Lower bounds from spin-reflection positivity for a C₁₀H₁₀ hydrocarbon with one hexagon in the Hubbard model

The molecule is C₁₀H₁₀, with the SMILES C=C1C=CC(=C)C(=C)C1=C. Its 10 carbons, numbered in that order, have one π orbital each, and the 10 bonds are 1–2–3–4–5–6, 7–8, 9–10, 2–9, 5–7 and 7–9. The Hamiltonian is H = −t Σ hᵢⱼ + U Σ nᵢ↑nᵢ↓, where hᵢⱼ = Σσ (c†ᵢσ cⱼσ + h.c.) hops along a bond. Here t = 1 and U = 4, so energies are in units of t.

E(M) is the lowest energy of this finite lattice model with 10 π electrons and Sᶻ = M, that is, with total spin at least M. We certify these energies and the spin gap.

Bounds are rounded outwards (lower ones down, upper ones up), unless marked ≈. Differences and percentages come from the printed numbers, and errors marked < are rounded up.

Atoms 1, 3, 5, 8 and 9 form one sublattice, against five in the other, and we start from half the difference, M = 0. Exchange particles and holes for the down spins, with a sign on one sublattice. A state becomes a 252×252 matrix W, indexed by the occupations a of five up electrons and b of five down holes. H acts as L(W) = TW + WT + D∘W, where T is the spinless hopping, ∘ multiplies entries, and D(a, b) = 20 − 4a·b. The cross term is minus a Gram matrix.

Replacing a Hermitian W by |W| can't raise that term and changes no other, so some lowest state has W₀ ⪰ 0 (Lieb). If W ≻ 0 and L(W) ⪰ eW, then E(0) tr(W₀W) = tr(W₀L(W)) ≥ e tr(W₀W). This matrix form of Barta's bound needs only 252×252 factorizations for 63,504 amplitudes. The Hückel levels are ±2.3180, ±1.5563, ±1.3342, ±0.5063 and ±0.4104. W = 1 has L(W) = 2T, so the lowest five give e ≈ 2×(−6.1252) = −12.2504. The best determinant found gives −4.59460 and a converged Lanczos vector −5.62464. Errors below are measured from the latter, as shares of the correlation energy between the two, 1.03004.

The matrix exp(−βT) is a projected spin-density-wave state, and multiplying its entries by exp(−gD), a Gutzwiller factor, keeps it positive. With tr W² = 1 and δ = 10⁻⁷ added to the diagonal, the largest e and the Rayleigh quotient bracket E(0) (a dash is below −100):

β | g = 0 | g = 0.05 | g = 0.1 | g = 0.2 | g = 0.3
0.3 | [−7.4, −4.2] | [−8.0, −3.8] | [−8.6, −3.4] | [−9.5, −2.5] | [−10.3, −1.8]
0.5 | [−18, −4.88] | [−6.57, −4.85] | [−7.1, −4.5] | [−8.3, −3.7] | [−9.3, −2.7]
0.7 | [−54, −4.76] | [−14.6, −5.10] | [−6.31, −5.11] | [−7.5, −4.4] | [−8.6, −3.4]
1.5 | [–, −3.4] | [−45, −4.5] | [−18, −5.17] | [−7.6, −5.38] | [−7.6, −4.63]
3 | [–, −2.5] | [−66, −3.8] | [−29, −4.68] | [−14.6, −5.30] | [−11.1, −4.82]
10 | [–, −2.2] | [–, −3.5] | [−79, −4.4] | [−40, −5.18] | [−39, −4.78]

The best lower bound here, at β = 0.7 and g = 0.1, errs by 67%, and the best upper bound, at β = 1.5 and g = 0.2, by 24%. Lanczos vectors grown from W = 1 needn't be positive, so δ is tuned for their lower bounds.

steps | least eigenvalue of W | δ | E(0) ≥ | error | E(0) ≤ | error
4 | −0.02 | 0.1 | −7.73 | 204% | −4.832 | 77%
8 | −0.004 | 0.03 | −6.87 | 121% | −5.484 | 14%
12 | −4×10⁻⁴ | 0.01 | −7.01 | 134% | −5.609 | 1.5%
16 | 10⁻⁴ | 0.003 | −6.16 | 52% | −5.62364 | 0.097%
24 | 3×10⁻⁴ | 10⁻⁴ | −5.676 | 5.0% | −5.62463 | 0.00097%
32 | 3×10⁻⁴ | 10⁻⁵ | −5.6274 | 0.27% | −5.62464 | <0.0010%

After 81 Lanczos steps, W's eigenvalues begin 0.665, 0.392, 0.267, 0.260 and 0.190. With δ = 10⁻⁷ it proves −5.62467 ≤ E(0) ≤ −5.62464, in 0.6 s. Other sectors go the same way.

M | size of W | free electrons | E(M) ≥ | E(M) ≤ | E(M) − E(M − 1)
0 | 252 | −12.2504 | −5.6247 | −5.6246 | –
1 | 210 | −11.4296 | −5.3011 | −5.3010 | [0.3235, 0.3237]
2 | 120 | −10.4170 | −4.8589 | −4.8588 | [0.4421, 0.4423]
3 | 45 | −7.7486 | −3.7125 | −3.7124 | [1.1463, 1.1465]
4 | 10 | −4.6360 | −2.1020 | −2.1019 | [1.6104, 1.6106]
5 | 1 | 0.0000 | 0.0000 | 0.0000 | [2.1019, 2.1020]

So the ground state is a singlet, and the lowest state of higher spin is 0.3235 to 0.3237 above it, against 0.8208 for free electrons.